Moment hierarchy for a compass-type model on a bond-depleted square lattice, K = (1, 0.4)

Spins 1/2 with Pauli matrices σ = (X, Y, Z) sit on an infinite square lattice with 1/4 of its bonds removed. Its 2D cell has two sites (A, B), and A(1,0) is A shifted by (1,0) cells. Each cell's three bonds form two symmetry classes:
class 1, K₁ = 1: x-bond A–A(1,0) (making chains)
class 2, K₂ = 0.4: y-bond A–B(0,1); z-bond A–B (making chains)
H = Σ K σᵞᵢσᵞⱼ counts each bond once. Here γ is the bond's own axis. Bound the ground-state energy per site, e.

Bounds and proved ranges are rounded outwards (lower ends down, upper ends up), and a tiny safety margin can shift even round values. Gaps and percentages come from the printed numbers.

Let k₁, k₂ be the means of ⟨σᵞσᵞ⟩ over each class. Then e = 0.5 k₁ + 0.4 k₂. A symmetry that permutes the bonds' axes permutes X, Y and Z with them, by a rotation that includes time reversal if the permutation is odd. Squares give a first bound. Products are symmetrized, so that anticommuting strings cancel, and a string outside H is bounded by ±1.
Call A site 0 and A(1,0), A(−1,0), B(0,1), B sites 1 to 4, with T₁ = X₀X₁+X₀X₂ and T₂ = Y₀Y₃+Z₀Z₄. For V = 2.3 + T₁ + 0.8 T₂,
  0 ≤ V² = 5.29 + 4.6 T₁ + 3.68 T₂ + T₁² + 1.6 T₁T₂ + 0.64 T₂².
On average T₁ = 2k₁, T₂ = 2k₂, T₁² ≤ 4, T₁T₂ = 0 and T₂² = 2, so 9.2 k₁ + 7.36 k₂ ≥ −10.57.
Multiplying by 5/92 gives e ≥ −0.5745.

Any state bounds e from above. These repeat a unit along the given cell vectors, perhaps with commuting or disjoint gates on top, so that interval arithmetic can evaluate them on the infinite lattice.
optimized unit | repeated by | e ≤
four unentangled spins | (2,0) (0,1) | −0.52 + 10⁻⁶
four spins with 6 commuting gates exp(−iθSᶻSᶻ), one a bond, in local axes | (2,0) (0,1) | −0.5394
one 16-site cluster | (3,1) (2,−2) | −0.5398
one 16-site cluster joined by three 4-site gates | (3,1) (2,−2) | −0.5401

The matrix ⟨P†Q⟩ over any list of operators is positive semidefinite in every state. A ground state averaged over symmetries keeps its energy, so entries can be equated under translations and 4 point operations, and many vanish or coincide by spin symmetries and time reversal. Optimizing over the remaining entries, or moments, is a semidefinite program, whose dual certificate is verified in interval arithmetic. Lists are centred on A and B, with 1 included, and reach is the sum of an operator's sites' distances from the centre, in bonds. For example, with A, A(1,0), B(0,1), B as sites 0 to 3, the matrix's real part includes
P \ Q | X₀ | X₁ | iY₀Z₃ | iZ₀Y₂
X₀ | 1 | k₁ | −k₂ | k₂
X₁ | k₁ | 1 | 0 | 0
iY₀Z₃ | −k₂ | 0 | 1 | 0
iZ₀Y₂ | k₂ | 0 | 0 | 1

rung | operators added (how many at each centre) | moments | e ≥ | relative gap to −0.5401 | uncertified k₁, k₂ | seconds
1 | X, Y, Z to reach 1 (15+9); H's own bond strings to reach 1 (4+2) | 3 | −0.5745 | 6.4% | −0.87, −0.35 | <0.1
2 | X, Y, Z to reach 8 (435+423); H's own bond strings to reach 15 (192+188) | 401 | −0.5745 | 6.4% | −0.87, −0.35 | 1
3 | other Pauli strings on bonds to reach 15 (1536+1504) | 431 | −0.5497 | 1.8% | −0.90, −0.25 | 1
4 | products of spins two steps apart to reach 12 (2628+2529) | 666 | −0.5484 | 1.5% | −0.90, −0.25 | 3
5 | three-spin products to reach 8 (1404+1107) | 919 | −0.5420 | 0.35% | −0.91, −0.22 | 4
6 | products of spins two steps apart to reach 14 (3528+3393); three-spin products to reach 20 (8424+8127) | 1981 | −0.5419 | 0.33% | −0.91, −0.22 | 33
Three-spin products live on connected triples.

Starting from rung 5's −0.5420, each group of operators is either dropped or extended by one shell, and the extensions' gains were used to choose rung 6:
operators | e ≥ if dropped | next reach (how many) | moments | e ≥ if extended
X, Y, Z | −0.5420 | not run | – | –
H's own bond strings | −0.5436 | not run | – | –
other Pauli strings on bonds | −0.5420 | not run | – | –
products of spins two steps apart | −0.5424 | 14 (3528+3393) | 961 | −0.5420
three-spin products | −0.5484 | 9 (2160+1701) | 1044 | −0.5420
Dropping three-spin products costs most, 0.0064 or 337% of that rung's gap. Adding other Pauli strings on bonds gained 0.0248 at first, but none of that is lost by dropping them now.

Rung 6 raises the −0.5745 worked out above to −0.5419, with a separate certificate that isn't printed. So −0.5419 ≤ e ≤ −0.5401. Diagonalizing 16 sites with periods (4,0) (0,2) gives an uncertified −0.5443, which the lower bound rules out for the infinite lattice. Minimizing and maximizing a mean under rung 5 and e ≤ −0.5401 bounds it too.
symmetry-averaged mean | rung 6, uncertified | best trial state | proved range
k₁ | −0.909 | −0.919 | −0.943 to −0.865
k₂ | −0.219 | −0.201 | −0.269 to −0.171

At other values of K₂, rung 5 and a state with commuting gates, its repeating unit and angles chosen afresh for each row, give these bounds, beside the rung's uncertified means:
K₂ | e ≥ | e ≤ | relative gap | k₁ | k₂
−0.2 | −0.5102 | −0.5099 | 0.059% | −0.98 | 0.10
0 | −0.5001 | −0.4999 | 0.040% | −1.00 | 0.00
0.2 | −0.5102 | −0.5099 | 0.059% | −0.98 | −0.10
0.6 | −0.5996 | −0.5872 | 2.1% | −0.77 | −0.36
0.8 | −0.6832 | −0.6518 | 4.8% | −0.62 | −0.47
1.2 | −0.8948 | −0.8265 | 8.3% | −0.41 | −0.57